Energy bounds for the spin-½ XXZ chain with period-doubling bonds

An infinite chain has spins Sₙ of length ½ (ħ = 1). A bond of type A adds SˣₙSˣₙ₊₁ + SʸₙSʸₙ₊₁ + 0.5 SᶻₙSᶻₙ₊₁ to H, and one of type B adds 0.5 (SˣₙSˣₙ₊₁ + SʸₙSʸₙ₊₁) + 0.25 SᶻₙSᶻₙ₊₁. The letters are those of the infinite word that A → AB, B → AA generates. Bound the ground-state energy per site, e.

Bounds are rounded outwards (lower ones down, upper ones up). Gaps come from the printed bounds.

The word begins ABAAABABABAAABAAABAAABAB. The letter counts transform by [[1, 2], [1, 0]], with leading eigenvalue 2, so A and B have frequencies 2/3 and 1/3. Counting longer words in the substituted ones gives theirs likewise. Share each term equally among the windows of three spins that hold it. H is the sum of the windows' operators, so e is at least the mean of their lowest levels.

bonds | frequency | operator | lowest level
AA | 1/3 | 0.5 (Sˣ₁Sˣ₂ + Sʸ₁Sʸ₂) + 0.25 Sᶻ₁Sᶻ₂ + 0.5 (Sˣ₂Sˣ₃ + Sʸ₂Sʸ₃) + 0.25 Sᶻ₂Sᶻ₃ | −(1 + √33)/16 ≈ −0.42154
AB | 1/3 | 0.5 (Sˣ₁Sˣ₂ + Sʸ₁Sʸ₂) + 0.25 Sᶻ₁Sᶻ₂ + 0.25 (Sˣ₂Sˣ₃ + Sʸ₂Sʸ₃) + 0.125 Sᶻ₂Sᶻ₃ | −0.33902
BA | 1/3 | 0.25 (Sˣ₁Sˣ₂ + Sʸ₁Sʸ₂) + 0.125 Sᶻ₁Sᶻ₂ + 0.5 (Sˣ₂Sˣ₃ + Sʸ₂Sʸ₃) + 0.25 Sᶻ₂Sᶻ₃ | −0.33902

So e ≥ −0.3666.

On four spins equal shares give −0.3841. Shares may depend on the word, if they still add up along the chain. These optimized and rounded ones do better:

bonds | frequency | operator | lowest level
AAA | 1/6 | 0.25 (Sˣ₁Sˣ₂ + Sʸ₁Sʸ₂) + 0.25 Sᶻ₁Sᶻ₂ + 0.5 (Sˣ₂Sˣ₃ + Sʸ₂Sʸ₃) + 0.25 (Sˣ₃Sˣ₄ + Sʸ₃Sʸ₄) + 0.25 Sᶻ₃Sᶻ₄ | −0.4367
AAB | 1/6 | 0.25 (Sˣ₁Sˣ₂ + Sʸ₁Sʸ₂) + 0.25 Sᶻ₁Sᶻ₂ + 0.75 (Sˣ₂Sˣ₃ + Sʸ₂Sʸ₃) + 0.25 Sᶻ₂Sᶻ₃ + 0.25 (Sˣ₃Sˣ₄ + Sʸ₃Sʸ₄) + 0.25 Sᶻ₃Sᶻ₄ | −0.5471
ABA | 1/3 | 0 | 0
BAA | 1/6 | 0.25 (Sˣ₁Sˣ₂ + Sʸ₁Sʸ₂) + 0.75 (Sˣ₂Sˣ₃ + Sʸ₂Sʸ₃) + 0.25 Sᶻ₂Sᶻ₃ + 0.25 (Sˣ₃Sˣ₄ + Sʸ₃Sʸ₄) + 0.25 Sᶻ₃Sᶻ₄ | −(1 + √53)/16 ≈ −0.5175
BAB | 1/6 | 0.25 (Sˣ₁Sˣ₂ + Sʸ₁Sʸ₂) + Sˣ₂Sˣ₃ + Sʸ₂Sʸ₃ + 0.5 Sᶻ₂Sᶻ₃ + 0.25 (Sˣ₃Sˣ₄ + Sʸ₃Sʸ₄) + 0.25 Sᶻ₃Sᶻ₄ | −0.6780

So e ≥ −0.3633.

From above, cut the chain into blocks in symmetrized ground states, so that cut bonds average to zero. For example, open blocks have ground energies −0.625 for A, −0.313 for B, −1.356 for AAA, −1.082 for AAB, −1.275 for ABA and −0.843 for BAB. Optimized cuts give e ≤ −0.312 for blocks of up to 2 spins, −0.3322 for 4, −0.3340 for 6, −0.3358 for 8, −0.3360 for 10, −0.3370 for 12 and −0.3373 for 14. With up to six, the main blocks are ABAAA (38% of the spins), AAABA (37%) and AAA (17%). After 10 substitutions A and B become blocks of 1024 and 1024 spins that tile the chain with the frequencies of A and B. On them, matrix-product states of bond dimension 16 have energies of at most −347.59 and −347.59, so the mean energy over the mean length gives e ≤ −0.3394.

In the optimized lower bounds below, each window may pass to the next any operator on their common spins, which can beat the shares printed above. A gap is the distance to −0.3394, as a fraction of |e| ≈ 0.3394.

spins | words | equal shares | gap | optimized | gap | time
3 | 3 | −0.3666 | 8.0% | −0.3666 | 8.0% | 0.1 s
4 | 5 | −0.3841 | 13% | −0.363 | 7.0% | 0.3 s
5 | 6 | −0.356 | 4.9% | −0.3455 | 1.8% | 0.4 s
6 | 8 | −0.361 | 6.4% | −0.3451 | 1.7% | 2 s
7 | 10 | −0.351 | 3.4% | −0.3415 | 0.62% | 16 s

Hence −0.3415 ≤ e ≤ −0.3394. The lower bound comes from the optimized windows of seven spins in this table, by a separate certificate that is not printed.